Order of two Bloch levels at Γ in a body-centred tetragonal lattice with space group I4̄m2

A particle in the infinite continuum has H = −∇² + V, with

V = −0.1 C₁ − 0.1 C₂ + 0.2 C₃
C₁ = cos x cos z + cos y cos z
C₂ = cos x sin z − cos y sin z
C₃ = cos x cos y

The coordinates are the phases bᵢ·r of the conventional cell's reciprocal basis, so ∇² = ∂x² + ∂y² + 0.75∂z², with energies in units of ħ²b₁²/2m. Reciprocal vectors G = (h, j, l) have integer entries with h + j + l even, and |G|² = h² + j² + 0.75l².

At Bloch vector k = (0, 0, 0), sector A is even under (x, y, z) → (−x, y, z) and (−y, −x, −z). Sector B is odd under (−x, y, z) and (y, −x, −z). Bound their lowest levels, E_A and E_B, and Δ = E_B − E_A.

Bounds and percentage ranges are rounded outwards (lower limits down, upper ones up). Percentages, and bounds on Δ for this V, come from the printed numbers.

Term by term V ≥ −(0.1×2 + 0.1×2 + 0.2×1) = −0.6, and subdividing the cell proves V ≥ v = −0.401.

Sector A has symmetrized waves of kinetic energy 0, 1.75, 1.75, …, of which eight are needed.

function | kinetic energy t | mean square
f₁ = 1 | 0 | 1
f₂ = cos x cos z + cos y cos z | 1.75 | 1/2
f₃ = cos x sin z − cos y sin z | 1.75 | 1/2
f₄ = cos x cos y | 2 | 1/4
f₅ = cos 2x + cos 2y | 4 | 1
f₆ = cos 2x cos y cos z + cos x cos 2y cos z | 5.75 | 1/4
f₇ = cos 2x cos y sin z − cos x cos 2y sin z | 5.75 | 1/4
f₈ = cos 2x cos 2y | 8 | 1/4

C₁f₁ = f₂
C₂f₁ = f₃
C₃f₁ = f₄
Vf₁ = −0.1 f₂ − 0.1 f₃ + 0.2 f₄
C₁f₄ = (1/2) f₂ + (1/2) f₆
C₂f₄ = −(1/2) f₃ + (1/2) f₇
C₃f₄ = (1/4) f₁ + (1/4) f₅ + (1/4) f₈
Vf₄ = 0.05 f₁ − 0.05 f₂ + 0.05 f₃ + 0.05 f₅ − 0.05 f₆ − 0.05 f₇ + 0.05 f₈

So f₁ has energy θ = 0, and squared couplings (after normalization) w₂ = 0.1²/2 = 0.005, w₃ = 0.1²/2 = 0.005 and w₄ = 0.2²/4 = 0.01. Orthogonal to f₁ and f₄, H ≥ t + v ≥ 1.75 − 0.401 = 1.349. So E = −0.0124 is a lower bound if the Schur complement of H − E on f₁ and f₄ is nonnegative. Each other function lowers that by at most the product of its couplings over t + v − E, which leaves [[a, b], [b, c]], with
a = 0.0124 − 0.01/1.3614 ≥ 0.00505
c = 0.5031 − 0.0025/1.3614 − 0.0025/3.6114 − 0.00125/5.3614 − 0.000625/7.6114 ≥ 0.50025
b = 0.05
As a > 0 and ac ≥ b², E_A ≥ −0.0124. From above, f₁ + u f₄ has energy (0.1 u + 0.5 u²)/(1 + 0.25 u²), and u = −0.1 gives E_A ≤ −0.0049.

Sector B starts at t = 2, 5, 5.75, …, of which ten are needed.

function | t | mean square
g₁ = sin x sin y | 2 | 1/4
g₂ = sin x sin y cos 2z | 5 | 1/8
g₃ = sin 2x sin y cos z + sin x sin 2y cos z | 5.75 | 1/4
g₄ = sin 2x sin y sin z − sin x sin 2y sin z | 5.75 | 1/4
g₅ = sin 2x sin 2y | 8 | 1/4
g₆ = sin 3x sin y + sin x sin 3y | 10 | 1/2
g₇ = sin 2x sin 2y cos 2z | 11 | 1/8
g₈ = sin 3x sin y cos 2z + sin x sin 3y cos 2z | 13 | 1/4
g₉ = sin 3x sin y sin 2z − sin x sin 3y sin 2z | 13 | 1/4
g₁₀ = sin 3x sin 2y cos z + sin 2x sin 3y cos z | 13.75 | 1/4

C₁g₁ = (1/2) g₃
C₂g₁ = (1/2) g₄
C₃g₁ = (1/4) g₅
Vg₁ = −0.05 g₃ − 0.05 g₄ + 0.05 g₅
C₁g₃ = (1/2) g₁ + (1/2) g₂ + (1/2) g₅ + (1/4) g₆ + (1/2) g₇ + (1/4) g₈
C₂g₃ = (1/4) g₉
C₃g₃ = (1/4) g₃ + (1/4) g₁₀
Vg₃ = −0.05 g₁ − 0.05 g₂ + 0.05 g₃ − 0.05 g₅ − 0.025 g₆ − 0.05 g₇ − 0.025 g₈ − 0.025 g₉ + 0.05 g₁₀

Here θ = 2, and w₃ = 0.05² = 0.0025, w₄ = 0.05² = 0.0025 and w₅ = 0.05² = 0.0025. Keeping g₁ and g₃, with E = 1.9981 below 5 − 0.401:
a = 0.0019 − 0.0025/3.3509 − 0.0025/5.6009 ≥ 0.0007
c = 3.8019 − 0.00125/2.6009 − 0.0025/5.6009 − 0.00125/7.6009 − 0.00125/8.6009 − 0.00125/10.6009 − 0.0025/11.3509 ≥ 3.80032
|b| = |−0.05 + 0.0025/5.6009| ≤ 0.04956
As a > 0 and ac ≥ b², E_B ≥ 1.9981. From above, g₁ + u g₃ has energy (2 − 0.1 u + 5.8 u²)/(1 + u²), and u = 0.013 gives E_B ≤ 1.9994.

So far 2.003 ≤ Δ ≤ 2.0118, which already puts A lower. Now let P project on a sector's n functions of least kinetic energy, listed above or not. Ritz's upper bound ignores the rest. Schur's lower bound keeps the couplings to them, but lowers V to −0.401 among them. Aronszajn's lowers W = V + 0.401 ≥ 0 to WP(PWP)⁻¹PW, and also bounds the second level, which Temple's inequality needs.

sector | n | Ritz (upper) | Schur | Aronszajn | Temple | (upper − best lower)/splitting | time
A | 1 | 0.000 | −0.014 | −0.014 | −0.015 | 0.70% | 4 ms
A | 3 | −0.0057 | −0.0120 | −0.0118 | −0.0121 | 0.30% | 4 ms
A | 7 | −0.010736 | −0.010749 | −0.010749 | −0.010778 | 0.00065% | 4 ms
B | 1 | 2.0000 | 1.9980 | 1.9980 | 1.9971 | 0.10% | 4 ms
B | 4 | 1.99867 | 1.99821 | 1.99822 | 1.99783 | 0.022% | 4 ms
B | 9 | 1.99824973 | 1.99824946 | 1.99824946 | 1.99824873 | 1.3×10⁻⁵% | 3 ms

Hence 2.00898546 ≤ Δ ≤ 2.00899873, and A is lower. Among all the levels at this k (uncertified), E_A is band 1 and E_B is band 10.

First-order perturbation theory gives Δ = 2. Second order gives 0 − 0.01/1.75 − 0.01/2 ≈ −0.010714 for A, which is provably too high, by 0.0010% to 0.0018% of |Δ|. For B it gives 2 − 0.005/3.75 − 0.0025/6 ≈ 1.998250, which is provably too high, by 0.000013% to 0.000027% of |Δ|.

By Hellmann–Feynman, ⟨C⟩ is a level's slope in that term's amplitude. Every term has mean 0 in f₁ and g₁. The means in the converged states are uncertified, and the last column is proved.

term | mean in state A | in state B | Δ without the term
C₁ | 0.05 | 0.01 | [2.00, 2.01]
C₂ | 0.07 | 0.01 | [2.00, 2.01]
C₃ | −0.05 | −0.004 | [2.00, 2.01]